Electrons at fillings 2/9, 2/5 and 5/7 of the n = 1 Landau level, with Yukawa repulsion

Spin-polarized electrons on the infinite plane are confined to the n = 1 Landau level, with ν particles per flux quantum. Lengths are in magnetic lengths ℓ, and energies in e²/ℓ. The pair potential is v(r) = exp(−0.3r)/r, with transform v̂(k) = 2π/√(k² + 0.09). The level's form factor is F = 1 − (1/2)x, with x = k². We bound ε, the least interaction energy per particle less the uniform mean field, in this projected model.

Bounds are rounded outwards: lower ones and their terms down, and upper ones (the trial states' energies) up. Gaps and percentages come from the printed numbers.

The guiding centres Rⱼ have a structure factor s = ⟨|Σⱼ exp(ik·Rⱼ)|²⟩/N ≥ 0, averaged over angles and without the mean density's peak. Write x = k² and [f] = ∫s f exp(−x/2) dx. A particle has on average aₘ = 2ν − 2(−1)ᵐ + [Lₘ] ≥ 0 partners of relative angular momentum m, with Laguerre's Lₘ(x). The statistics make aₘ = 0 for even m. Pairs of holes can't be negative in number either, so aₘ ≥ 8 − 4/ν for odd m. With U = (1 − (1/2)x)² v̂/(4π), ε = ε₀ + [U]/2, where ε₀ = −½∫U exp(−x/2) dx = −0.35837, rounded down. Since s ≥ 0, any W ≤ U has [W] ≤ [U]. A certificate is a W whose moment the constraints bound from below. Interval arithmetic proves each inequality for all x > 0.

Those are the pair constraints. For three-fermion operators O, ⟨O†O + OO†⟩ ≥ 0 gives matrix conditions on the same unknowns. T2 is for a pair with odd m and a hole with angular momentum j about it, up to some m + j. Its diagonal is aₘ/4 + [ψ] ≥ 1, where ψ = 2(i!/(i + l)!) xˡ Lᵢ⁽ˡ⁾(x)² exp(−x/2), i = min(m, j) and l = |m − j|. T1 is for three particles, up to some total angular momentum, and starts with 3a₁ + a₃ ≥ 16 − 16/(3ν).

ν = 2/9.
W = 0.14L₀ + 0.026L₁ + 0.109L₂ + 0.019L₃ = 0.294 − 0.301x + 0.166x²/2 − 0.019x³/6 ≤ U

x | 0.5 | 1 | 1.9 | 4 | 7.7 | 10 | 15
U | 0.3662 | 0.1197 | 0.0009 | 0.2472 | 1.455 | 2.519 | 5.438
W | 0.1639 | 0.0728 | 0.00001 | 0.2153 | 1.452 | 2.417 | 3.767

So [W] = 0.408 − 0.588ν + 0.026a₁ + 0.019a₃, and ε ≥ −0.35837 + 0.13866 = −0.21971.

ν = 2/5. Use T2 for m = 1 and j = 2, with ψ = x(2 − x)² exp(−x/2). The optimum with pair constraints alone violates it, with a₁/4 + [ψ] = 0.705.
W = 0.0992L₀ + 0.01095L₁ + 0.0865L₂ + 0.0068L₃ + 0.0318ψ = 0.20345 − 0.20435x + 0.1069x²/2 − 0.0068x³/6 + 0.0318ψ ≤ U

x | 0.5 | 1 | 1.9 | 4 | 6.4 | 12.4
U | 0.3662 | 0.1197 | 0.0009 | 0.2472 | 0.9499 | 3.826
W | 0.1424 | 0.0707 | 0.0006 | 0.2376 | 0.9484 | 3.814

So [W] ≥ 0.20760 + 0.0058a₃ + 0.0318(a₁/4 + [ψ] − 1) + 0.001(3a₁ + a₃ − 8/3), and ε ≥ −0.35837 + 0.10380 = −0.25457.

ν = 5/7.
W = 0.1383L₀ + 0.0222L₁ + 0.1115L₂ + 0.021L₃ + 0.0044L₄ + 0.0006L₅ = 0.298 − 0.3288x + 0.2069x²/2 − 0.0446x³/6 + 0.0074x⁴/24 − 0.0006x⁵/120 ≤ U

x | 0.5 | 1 | 2.2 | 4 | 7.8 | 10 | 15 | 20.1
U | 0.3662 | 0.1197 | 0.0033 | 0.2472 | 1.497 | 2.519 | 5.438 | 9.114
W | 0.1586 | 0.0655 | 0.0032 | 0.2361 | 1.497 | 2.505 | 5.367 | 9.044

So [W] ≥ 0.10020 + 0.0222(a₁ − 12/5) + 0.021(a₃ − 12/5) + 0.0006(a₅ − 12/5), and ε ≥ −0.35837 + 0.05010 = −0.30827.

Upper bounds come from Hartree–Fock states. Uniform occupation gives νε₀, and each density wave adds its direct energy less its exchange. Laughlin's 1/p state has aₘ = 0 for m < p, so its energy is at most the largest that the constraints then allow. One crystal that converged poorly is left out.

State | ν = 2/9 | ν = 2/5 | ν = 5/7
uniform occupation | −0.0796 | −0.1433 | −0.2559
stripes | −0.1656 (period 5.2) | −0.2195 (period 5) | −0.2900 (period 5)
triangular Wigner crystal | −0.1891 | −0.2195 | −0.2960 (of holes)
triangular crystal of 2-particle bubbles | −0.1511 | −0.2252 | −0.2898 (of holes)
Laughlin fluid | 0.0646 (1/3 with quasiholes) | – | –
triangular crystal of 3-particle bubbles | – | −0.2087 | –
domains of Laughlin's 1/3 and 2/3 | – | −0.0861 | –

Optimized lower bounds follow, first from the pair constraints up to a given m, and last with one group of them left out.

Constraints | ν = 2/9 | ν = 2/5 | ν = 5/7 | Time
s ≥ 0 alone | −0.3584 | −0.3584 | −0.3584 | –
m ≤ 1 | −0.3584 | −0.3584 | −0.3584 | 0.03 s
m ≤ 3 | −0.2188 | −0.2589 | −0.3091 | 0.04 s
m ≤ 5 | −0.2099 | −0.2587 | −0.3083 | 0.07 s
m ≤ 7 | −0.2094 | −0.2585 | −0.3079 | 0.06 s
m ≤ 11 | −0.2091 | −0.2581 | −0.3077 | 0.09 s
m ≤ 15 | −0.2089 | −0.2581 | −0.3076 | 0.1 s
m ≤ 19 | −0.2087 | −0.2581 | −0.3076 | 0.1 s
pairs and T1 to 15 | −0.2087 | −0.2552 | −0.3076 | 0.3 s
pairs and T2 to 4 | −0.2087 | −0.2540 | −0.3076 | 0.2 s
pairs and T2 to 10 | −0.2078 | −0.2476 | −0.3052 | 0.6 s
pairs and T1 to 15 and T2 to 16 | −0.2050 | −0.2449 | −0.3040 | 2.3 s
m ≤ 19 without the statistics' zeros | −0.2090 | −0.2584 | −0.3080 | –
m ≤ 19 without aₘ ≥ 0 | −0.2351 | −0.2633 | −0.3076 | –
m ≤ 19 without hole pairs | – | – | −0.3131 | –

With gaps relative to the best trial state's gain over uniform occupation:
At ν = 2/9, −0.2050 ≤ ε ≤ −0.1891 (15%); T1 and T2 close 19% of the gap that pairs leave.
At ν = 2/5, −0.2449 ≤ ε ≤ −0.2252 (24%); T1 and T2 close 40% of the gap that pairs leave.
At ν = 5/7, −0.3040 ≤ ε ≤ −0.2960 (20%); T1 and T2 close 31% of the gap that pairs leave.

The first amplitudes at the relaxations' optima are uncertified, and 0 means under 0.0005.

m | 1 | 3 | 5 | 7
pseudopotential Vₘ | 0.217 | 0.139 | 0.0727 | 0.0468
ν = 2/9: aₘ with pair constraints | 0 | 0 | 0 | 3.39
with T1 and T2 | 0 | 0 | 1.13 | 0.97
in the best trial state | 0.03 | 0.31 | 1.03 | 1.64
ν = 2/5: aₘ with pair constraints | 0.64 | 0 | 5.15 | 1.71
with T1 and T2 | 1.02 | 0.25 | 2.98 | 1.78
in the best trial state | 1.14 | 0.86 | 1.68 | 2.07
ν = 5/7: aₘ with pair constraints | 2.40 | 2.40 | 3.49 | 3.83
with T1 and T2 | 2.49 | 2.40 | 3.47 | 2.90
in the best trial state | 2.45 | 2.76 | 3.12 | 3.10